Concavity between exact solutions for a sextic potential on the line

(a) A particle on the line has H = −d²/dx² + V with V = x⁶/16 + 3x⁴/2 + 8x² (ħ²/2m = 1). E₀ is its lowest energy. Enclose E₀ using nearby potentials whose lowest states are known in closed form.
(b) A particle on the line has H = −d²/dx² + V with V = x⁶/16 + 3x⁴/2 + 15x²/2 (ħ²/2m = 1). E₀ is its lowest energy among odd states. The rest is as in (a).

Bounds, including those on roots, are rounded outwards (lower ones down, upper ones up). Gaps and percentages come from the rounded numbers as printed.

(a) The ground state has no node, so work among even states. By symmetry all formulas are written for x > 0.

Let λ be the coefficient of x² in V, here 8. The lowest level E(λ) is a minimum of linear functions, so it is concave. With φ = e^(−x⁴/16 − 3x²/2),
  Hφ = [(λ − 33/4)x² + 3]φ
  H(x²φ) = [(λ − 29/4)x⁴ + 15x² − 2]φ
  H(x⁴φ) = [(λ − 25/4)x⁶ + 27x⁴ − 12x²]φ
At λ = 33/4 − N, H keeps polynomials of degree N in x², times φ. The N + 1 eigenfunctions so found have at most N nodes in x > 0, so they are the lowest.

N = 0, λ = 33/4: E = 3.

N = 1, λ = 29/4: the matrix [[3, −2], [−1, 15]] has the characteristic polynomial E² − 18E + 43, with lowest root 9 − √38, between 2.8355 and 2.8356.

N = 2, λ = 25/4: the matrix [[3, −2, 0], [−2, 15, −12], [0, −1, 27]] has the characteristic polynomial E³ − 45E² + 515E − 1071, with lowest root between 2.6622 and 2.6623.

The chord from N = 0 to 1 lies under the curve, so E₀ ≥ (3/4)(3) + (1/4)(2.8355) ≥ 2.9588. The chord from N = 2 to 1, continued, lies over it: E₀ ≤ (7/4)(2.8356) − (3/4)(2.6622) ≤ 2.9657.

A trial state does better. Take ψ = (1 + 5x²/12)φ with φ = e^(−15x²/8), so that ψ′/φ = −25x³/16 − 35x/12. Averaging over the normalized φ², ⟨xⁿ⁺²⟩/⟨xⁿ⟩ = 2(n + 1)/15, so ⟨x²⟩ = 2/15, ⟨x⁴⟩ = 4/75, ⟨x⁶⟩ = 8/225, ⟨x⁸⟩ = 112/3375 and ⟨x¹⁰⟩ = 224/5625. Then
  norm = ⟨25x⁴/144 + 5x²/6 + 1⟩ = 1/108 + 1/9 + 1 = 121/108
  kinetic = ⟨625x⁶/256 + 875x⁴/96 + 1225x²/144⟩ = 25/288 + 35/72 + 245/216 = 1475/864
  potential = ⟨25x¹⁰/2304 + 5x⁸/16 + 389x⁶/144 + 49x⁴/6 + 8x²⟩ = 7/16200 + 7/675 + 389/4050 + 98/225 + 16/15 = 8689/5400
and E₀ ≤ (1475/864 + 8689/5400)/(121/108) = 71631/24200 < 2.95996.

So 2.95880 ≤ E₀ ≤ 2.95996, a gap of 0.039% of the zero-point energy. Numerically (uncertified) E₀ ≈ 2.959661. On the same scale the lower bound misses it by 0.029%, and the upper bounds 2.96570 and 2.95996 by 0.20% and 0.010%.

(b) Writing ψ = xf(|x|) makes f a radial function in 3 dimensions, with ∇²f = f″ + 2f′/x and weight x². Below, x stands for |x|.

Let λ be the coefficient of x² in V, here 15/2. With φ = e^(−x⁴/16 − 3x²/2),
  Hφ = [(λ − 31/4)x² + 9]φ
  H(x²φ) = [(λ − 27/4)x⁴ + 21x² − 6]φ
  H(x⁴φ) = [(λ − 23/4)x⁶ + 33x⁴ − 20x²]φ
At λ = 31/4 − N, H keeps polynomials of degree N in x², times φ.

N = 0, λ = 31/4: E = 9.

N = 1, λ = 27/4: the matrix [[9, −6], [−1, 21]] has the characteristic polynomial E² − 30E + 183, with lowest root 15 − √42, between 8.5192 and 8.5193.

N = 2, λ = 23/4: the matrix [[9, −6, 0], [−2, 21, −20], [0, −1, 33]] has the characteristic polynomial E³ − 63E² + 1147E − 5661, with lowest root between 8.0151 and 8.0152.

The chord from N = 0 to 1 lies under the curve, so E₀ ≥ (3/4)(9) + (1/4)(8.5192) ≥ 8.8798. The chord from N = 2 to 1, continued, lies over it: E₀ ≤ (7/4)(8.5193) − (3/4)(8.0151) ≤ 8.8975.

A trial state does better. Take f = (1 + 5x²/12)φ with φ = e^(−15x²/8), so that f′/φ = −25x³/16 − 35x/12. Averaging over the normalized φ², ⟨xⁿ⁺²⟩/⟨xⁿ⟩ = 2(n + 3)/15, so ⟨x²⟩ = 2/5, ⟨x⁴⟩ = 4/15, ⟨x⁶⟩ = 56/225, ⟨x⁸⟩ = 112/375 and ⟨x¹⁰⟩ = 2464/5625. Then
  norm = ⟨25x⁴/144 + 5x²/6 + 1⟩ = 5/108 + 1/3 + 1 = 149/108
  kinetic = ⟨625x⁶/256 + 875x⁴/96 + 1225x²/144⟩ = 175/288 + 175/72 + 245/72 = 1855/288
  potential = ⟨25x¹⁰/2304 + 5x⁸/16 + 251x⁶/96 + 31x⁴/4 + 15x²/2⟩ = 77/16200 + 7/75 + 1757/2700 + 31/15 + 3 = 94211/16200
and E₀ ≤ (1855/288 + 94211/16200)/(149/108) < 8.8839.

So 8.8798 ≤ E₀ ≤ 8.8839, a gap of 0.046% of the height above the bottom of the well. Numerically (uncertified) E₀ ≈ 8.88185. On the same scale the lower bound misses it by 0.023%, and the upper bounds 8.8975 and 8.8839 by 0.18% and 0.023%.